Two equal rooms joined by two doors

The hard box 0 < x < 10, 0 < y < 6 has a thin hard wall at x = 5, open for 0 < y < 1 and 4 < y < 5. Bound the lowest levels of the continuum −∇².

Bounds, including those on the lowest level's shift, are rounded outwards (lower ones down, upper ones up). Gaps and the shift come from the printed numbers.

Without the wall, the first levels are 17π²/450 = 0.3729 and 61π²/900 = 0.6689399. With the doors shut, the first is 61π²/900 = 0.6689399. At energy E, the mode sin qy with q = mπ/6 has κ = √(q² − E), and with unit value at the wall and zero at both ends, its slope drops there by D = 2κ coth 5κ.

Weinstein's method lowers the levels by relaxing ψ = 0 on the wall to the single condition ∫gψ dy = 0. Take g = 4 on (1, 1.25), 5 on (1.25, 3.75), 12 on (3.75, 4), 8 on (5, 5.25) and 2 on (5.25, 6), so that G = ∫g sin qy dy = [4 cos(q) + cos(5q/4) + 7 cos(15q/4) − 12 cos(4q) + 8 cos(5q) − 6 cos(21q/4) − 2 cos(6q)]/q. At E = 0.653:

m | κ | D | G | G²/D ≤
1 | 0.6155033i | −19.19 | 15.649 | −12.76
2 | 0.6661 | 1.336 | 1.018 | 0.78
3 | 1.347 | 2.694 | −1.031 | 0.40
4 | 1.932 | 3.864 | −1.368 | 0.49
5 | 2.490 | 4.980 | 0.653 | 0.09
6 | 3.036 | 6.072 | −5.575 | 5.12
7 | 3.575 | 7.150 | 2.311 | 0.75
8 | 4.110 | 8.220 | −0.597 | 0.05
9 | 4.6426 | 9.285 | −2.534 | 0.70
10 | 5.173 | 10.35 | 3.850 | 1.44

The later terms add at most 2.27, for a total of at most −0.67. A negative total means that the constraint removes the one level below E, so λ₁ ≥ 0.653. From above, let ψ solve −∇²ψ = Eψ in each room. Across the doors it is piecewise linear, with 0 at the ends and 1 at 0.5 and 3 at 4.5. Its transform is F = [4 sin(q/2) − 2 sin(q) − 6 sin(4q) + 12 sin(9q/2) − 6 sin(5q)]/q². At E = 0.661:

m | κ | D | F | F²D ≤
1 | 0.621968i | −39.16 | 1.1833 | −54.83
2 | 0.6600 | 1.324 | −1.222 | 1.98
3 | 1.344 | 2.688 | 1.343 | 4.85
4 | 1.930 | 3.860 | 0.395 | 0.61
5 | 2.4886 | 4.977 | −0.500 | 1.25
6 | 3.03457 | 6.0691 | 1.62114 | 15.96
7 | 3.574 | 7.148 | −0.433 | 1.35
8 | 4.109 | 8.218 | 0.296 | 0.73
9 | 4.6417 | 9.283 | 0.870 | 7.03
10 | 5.172 | 10.34 | −0.681 | 4.80

The later terms add at most 11.21, for a total of at most −5.06. This has the sign of ∫|∇ψ|² − Eψ², so λ₁ ≤ 0.661. With several functions of each kind the sums become matrices, whose negative eigenvalues count the levels. The first row below starts afresh, with a constant g on each piece of wall and a single hat function in each door, and later rows subdivide these, most finely near the wall's tips. Levels that the first row already fixes to within 0.05% are left out.

functions g, ψ | λ₁ | λ₃ | λ₅ | λ₁'s gap/shift | time
2, 2 | 0.644 to 0.661 | 1.27 to 1.48 | 1.750 to 1.816 | 137% | 80 ms
9, 5 | 0.6550 to 0.6582 | 1.455 to 1.466 | 1.791 to 1.806 | 26% | 0.1 s
18, 12 | 0.65609 to 0.65688 | 1.459 to 1.463 | 1.796 to 1.801 | 6.4% | 0.2 s
37, 29 | 0.656448 to 0.656510 | 1.460 to 1.462 | 1.798 to 1.799 | 0.50% | 0.5 s

The shift of λ₁ from the shut room is 0.01242 to 0.01250, and the table divides by the first. This shift is also the splitting from the lowest odd state, since that ignores the doors.